Ground-state energy of a 1:1:1 mixture of point ions with Z = 2, 3 and 4 in 2 dimensions

Classical point ions of the species P, Q and R, with charges Z = 2, 3 and 4, fill a plane in the proportions 1:1:1. The pair energy is Z_i Z_j/r. A rigid background of charge density −1 neutralizes them, so a formula unit takes the area 9. Bound E₀, the infimum of the energy per formula unit PQR over all periodic arrangements, with any cell.

Bounds are rounded outwards (lower ones down, upper ones up). Gaps and other differences come from the printed bounds.

Write 1/r = ∫ exp(−τr²) dτ/√(πτ). Each Gaussian is nonnegative and so is its transform, so it contributes at least the larger of 0 and ½[9π/τ − 29], from the mean density and ΣZ² = 29, before the background removes the first term. They cross at τ = (9/29)π. Integrating gives Onsager's smearing bound, E₀ ≥ −2 × 29 × √(9/29) ≥ −32.311.

Neutral crystals can coexist as thick slabs, and their energies add. The table gives Ewald energies per particle. It has the pure crystals and the best compounds tried (overall or for this composition), whose free parameters are tuned within a range.
formula | structure type | if unmixed | change | value, at most
P | triangular | – | – | −5.54517
Q | triangular | – | – | −10.18713
R | triangular | – | – | −15.68412
PQR | three-sublattice | −10.47214 | 0.0088 | −10.46334
P₂Q | centred honeycomb | −7.09249 | 0.00038 | −7.09211
P₂R | centred honeycomb | −8.92482 | −0.0031 | −8.92796
P₂R | double rows (b/a = 2) | −8.92482 | −0.00032 | −8.92514
P₄R | squares in squares | −7.57296 | −0.0018 | −7.57475
The lowest combination with the right composition is Q + (1/2) R + (1/2) P₂R, with E ≤ −31.4211. Here P₂R is p6mm with a = 3.039, R at (0, 0), P at (1/3, 2/3).

More generally, replace each pair energy by a smooth h_ij(r) that is no larger. If the matrix of Fourier transforms ĥ_ij(k) is positive semidefinite, the sum of h over all pairs and self-pairs is a sum of squares over k, so keeping k = 0 alone gives E₀ ≥ [Σ n_i n_j ∫(h_ij − v_ij)/9 − Σ n_i h_ii(0)]/2, where n = 1, 1, 1 and v_ij is the true pair energy. A semidefinite program takes h_ij as a Gaussian-smoothed pair energy plus a polynomial in r² times a Gaussian, and interval arithmetic verifies it. Its dual is the relaxed optimum, a set of neighbour shells (uncertified, and counted only above 0.02 neighbours) that no crystal need have. The table has the nearest shell of the pairs with R. Gaps are relative to the size of the upper bound.
method | R around P | R around Q | R around R | lower bound | gap | seconds (per Gaussian width)
Gaussians | – | – | – | −32.311 | 2.8% | –
degree 3 | 3.76 at 1.86 | 3.24 at 2.03 | 0.15 at 2.19 | −31.4929 | 0.23% | 0.7
degree 7 | 3.26 at 1.84 | 2.7 at 2.00 | 0.85 at 2.14 | −31.4582 | 0.12% | 1.2
degree 15 | 3.37 at 1.84 | 2.52 at 2.00 | 0.88 at 2.14 | −31.4559 | 0.11% | 2.1
degree 25 | 3.43 at 1.84 | 2.42 at 2.00 | 0.93 at 2.14 | −31.4558 | 0.11% | 5.3
So −31.4558 ≤ E₀ ≤ −31.4211. For comparison, Q has 6 Q around Q at 1.86; R has 6 R around R at 2.15; P₂R has 3 P around P at 1.75, 3 R around P at 1.75 and 6 R around R at 3.04.

Do the species mix? For one species with Z = 1 at density 1, the same method proves an energy ε of at least −1.9605158 per particle. By scaling, a fully separated state, whatever its crystals, has E ≥ Σ n Z^(3/2) ε ≥ −31.4165, and the pure crystals above give E ≤ −31.4164. The combination above is lower, so mixing saves between 0.0046 and 0.0394 per formula unit.